Barta bounds for the 2sσ level of NLi⁹⁺ at R = 1

An electron in ℝ³ has H = −½Δ − 7/r_A − 3/r_B in atomic units, with A and B fixed 1 apart. With ξ = r_A+r_B and η = r_B−r_A, 2sσ is f(ξ)g(η), where f has one node and g has no node. We enclose its energy E without any integral.

Bounds are rounded outwards (lower ones down, upper ones up). Gaps come from the printed bounds.

For E = −2p², 2r_Ar_B(H−E) acts on fg as the sum of
X = −(ξ²−1)∂² − 2ξ∂ + p²(ξ²−1) − 10ξ and Y = −(1−η²)∂² + 2η∂ + p²(1−η²) − 4η.
X's second eigenvalue α and Y's lowest β grow with p and cancel at 2sσ, so α + β ≥ 0 at some p proves E ≥ −2p². Barta's inequality, applied between the nodes, keeps them within the ranges of Xf/f and Yg/g for trial functions with the right numbers of nodes. These ratios have poles unless Xf and Yg vanish at the nodes.

From below, take p = 2.031, t = (ξ−1)/(ξ+1) in [0,1), and f = (ξ+1)^(1.462) e^(−2.031ξ)h(t). Then Xf/f has the term (4.062×2.462 − 10)ξ ≥ 0.000644, and the rest is −7.4006 − 2.1374t − [t(1−t)²h″ + (1 − 7.2t − 1.924t²)h′]/h. Put h = (t−0.1346)exp(∫v dt) with v ≈ 0.0197, which makes Xf vanish at 0.1346. That makes the rest
0.0090 + 0.0018t − 0.0007t² − 0.0004t³,
whose turning and end values are 0.0090 at t = 0, 0.0098 at 0.77 and 0.0098 at 1. Adding the ξ term's 0.000644, α ≥ 0.009.
Put g = exp(∫v dη) with v = 2. Then Yg/g = 4.1250 − 4η − 4.1250η² − (1−η²)(4) + 2η(2)
= 0.1250 − 0.1250η²,
whose turning and end values are 0.0000 at η = −1, 0.1250 at 0 and 0.0000 at 1. So β ≥ 0.000, α + β ≥ 0.009, and E ≥ −2(2.031)² ≥ −8.250. Here and below, coefficients are shown rounded, but each step and value uses the exact ones.

From above, take p = 2.024, and f = (ξ+1)^(1.47) e^(−2.024ξ)h(t). Then Xf/f has the term (4.048×2.47 − 10)ξ ≤ −0.00144, and the rest is −7.4206 − 2.1609t − [t(1−t)²h″ + (1 − 7.156t − 1.94t²)h′]/h. Put h = (t−0.1354)exp(∫v dt) with v ≈ 0.0222, which makes Xf vanish at 0.1354. That makes the rest
−0.0572 + 0.0200t − 0.0003t² − 0.0005t³,
which runs from −0.0572 at t = 0 to −0.0381 at 1. Adding the ξ term's −0.00144, α ≤ −0.039.
Put g = exp(∫v dη) with v = 2.018. Then Yg/g = 4.0966 − 4η − 4.0966η² − (1−η²)(4.0723) + 2η(2.018)
= 0.0243 + 0.036η − 0.0243η²,
whose turning and end values are −0.0360 at η = −1, 0.0376 at 0.74 and 0.0360 at 1. So β ≤ 0.038, α + β ≤ −0.001, and E ≤ −2(2.024)² ≤ −8.193.

At p = 2.031, α's floor 0.009 becomes −3.37 with the node 0.1346 at 0.1246 and −0.87 with the node 0.1346 at 0.1446. At p = 2.031, β's floor 0.000 becomes −4.00 without the coefficient 2. Without (ξ+1)^(1.462), Xf/f would fall like −5.938ξ and give no bound.

Tuning p, the nodes and the polynomials in the two exponents, of the listed degrees in t and η, gives these bounds on E. It starts from a fit to the finite-difference results below. The slack is how far the floors lie under α and β at the true p.
degrees | lower | upper | gap/(−E) | slack under α, β | time
1, 0 | −12.4 | −5.2 | 88% | 0.0001, 4 | 60 ms
1, 1 | −8.242 | −8.206 | 0.44% | 0.0001, 0.04 | 50 ms
2, 2 | −8.2116 | −8.2070 | 0.056% | 1×10⁻⁵, 0.006 | 60 ms
2, 3 | −8.20808 | −8.20723 | 0.010% | 1×10⁻⁵, 0.001 | 60 ms
3, 4 | −8.20746 | −8.20728 | 0.0022% | <10⁻⁶, 0.0002 | 60 ms
4, 6 | −8.207322 | −8.207310 | 0.00015% | <10⁻⁶, 9×10⁻⁶ | 0.1 s

Finite differences, uncertified, give E ≈ −8.20731 and α = −β ≈ −0.03879, with f vanishing at t ≈ 0.135.